Magnetization steps of spins 1 on a 12-site fragment of the face-centred cubic lattice

All 12 sites have spin s = 1. H = Σ J Sᵢ·Sⱼ over 20 bonds:
J = 1 on 1–3, 1–6, 2–3, 2–6, 3–4, 3–5, 3–6, 3–7, 4–7, 5–7, 6–8, 6–9, 6–10, 7–10, 7–11, 7–12, 8–10, 9–10, 10–11, 10–12
Bound the lowest energy E(S) of each total spin. With M the total Sᶻ, which M are provably the ground state's in H − hM?

Bounds on E(S) are rounded outwards (lower ones down, upper ones up). Gaps, steps and percentages come from the printed numbers.

The polarized state has E(12) = 20×1 = 20. A magnon Σ uᵢS⁻ᵢ lowers this by ε if εuᵢ = Σⱼ J sⱼ(uᵢ − uⱼ). Here Σⱼ J sⱼ is 2 on {1,2,4,5,8,9,11,12} and 6 on {3,6,7,10}, which leads to ε(ε − 2)⁵(ε − 6)(ε − 8)(ε² − 8ε + 8)² = 0. The largest ε is 8. With each spin split into 2s spins 1/2, magnons are bosons whose hard cores and SᶻSᶻ repulsion (J > 0) only raise the energy, so E(12 − k) ≥ 20 − 8k, and ε is the saturation field. A mode with this ε has u = 1 on {3,10} and −1 on {6,7}, and 0 elsewhere.

For S = 8, split H − (14/3)M into solvable pieces and their symmetry images, whose minima add up to a lower bound. S(A) sums the spins on the sites A, and a ⊗ b → c gives the sizes of two spins and of their sum. M′ is a piece's own M:
  (1/2) S₃·S(1,2,4,5) − 2M′ is least at 1 ⊗ 4 → 3: (1/2)×(−5) − 2×3 = −17/2; likewise S₆·S(1,2,8,9), S₇·S(4,5,11,12) and S₁₀·S(8,9,11,12)
  (1/4) S(1,3,6)² − (2/3)M′ is least at spin 1: (1/4)×2 − (2/3)×1 = −1/6 [8 images]
Bonds in several pieces get their full J: 2×1/2 = 1 on 1–3, 3–6 (and bonds equivalent by symmetry). The pieces' fields total 2×2 + 2/3 = 14/3 on 1, 2, 4, 5, 8, 9, 11, 12; 2 + 4×2/3 = 14/3 on 3, 6, 7, 10. Subtract the squares' s(s+1) terms, 12. The sum is −4×17/2 − 8×1/6 − 12 = −142/3, so at M = S, E(S) ≥ −142/3 + (14/3)S.

A moment bound minimizes ⟨H⟩ requiring only ⟨O†O⟩ ≥ 0 for spin polynomials O of a given degree (at degree 3, scalars and vectors on connected sites), and that S² acts as S(S+1) in the moments used. From degree 2 it also uses two facts about a sector's lowest state: ⟨[H, Sᵢ·Sⱼ×Sₖ]⟩ = 0, and ⟨[O, [H, O]]⟩ ≥ 0 for O = Σ c Sᵢ·Sⱼ. At S = 8 the sizes are 7 (<0.1 s), 109 (0.1 s) and 486 (0.5 s) moments. Certified bounds on E(S), with the pieces retuned for each S:
S | multiplets | magnons ≥ | pieces ≥ | degree 1 ≥ | degree 2 ≥ | degree 3 ≥ | trial ≤
11 | 11 | 12.000 | 11.500 | −6.993 | 11.880 | 11.999 | 12.000
10 | 66 | 4.000 | 3.000 | −12.330 | 4.739 | 4.921 | 4.925
9 | 274 | −4.000 | −3.500 | −16.666 | −1.437 | −1.221 | −1.201
8 | 869 | −12.000 | −10.000 | −20.001 | −6.638 | −6.505 | −6.478
7 | 2211 | −20.000 | −14.334 | −22.333 | −10.547 | −10.170 | −10.087
6 | 4642 | −28.000 | −18.334 | −23.661 | −13.450 | −13.110 | −13.049
5 | 8162 | −36.000 | −22.000 | −23.947 | −15.514 | −15.056 | −14.970
4 | 12,078 | −44.000 | −22.000 | −23.549 | −16.706 | −16.570 | −16.551
3 | 14,938 | −52.000 | −22.000 | −23.191 | −16.310 | −16.090 | −15.825
2 | 15,026 | −60.000 | −22.000 | −22.912 | −15.978 | −15.706 | −15.419
1 | 11,298 | −68.000 | −22.000 | −22.723 | −15.712 | −15.434 | −15.150
0 | 4213 | −76.000 | −22.000 | −22.628 | −15.533 | −15.265 | −15.198

Relative to the spectrum's width, about 20 + 16.551 = 36.551, the worst gaps to the trial energies are 166% for magnons (at S = 0), 19% for pieces (at S = 5), 52% for degree 1 (at S = 11), 1.5% for degree 2 (at S = 1) and 0.79% for degree 3 (at S = 2).

M = S is lowest wherever its trial energy − hS is below the lower bound − hS′ of every other spin S′. That proves these steps below saturation:
  M = 4 between h = 0 and −15.056 + 16.551 = 1.495
  M = 5 between h = −14.97 + 16.57 = 1.6 and −13.11 + 14.97 = 1.86
  M = 6 between h = −13.049 + 15.056 = 2.007 and −10.17 + 13.049 = 2.879
  M = 7 between h = −10.087 + 13.11 = 3.023 and −6.505 + 10.087 = 3.582
  M = 8 between h = −6.478 + 10.17 = 3.692 and −1.221 + 6.478 = 5.257
  M = 9 between h = −1.201 + 6.505 = 5.304 and 4.921 + 1.201 = 6.122
  M = 10 between h = 4.925 + 1.221 = 6.146 and 12 − 4.925 = 7.075
  M = 11 between h = 12 − 4.921 = 7.079 and 20 − 12 = 8
The widest of these, at 2/3 of the full M, spans 20% of the saturation field. With the upper and lower bounds swapped, the same test shows that S = 0, 1, 2 and 3 are never lowest at any h ≥ 0.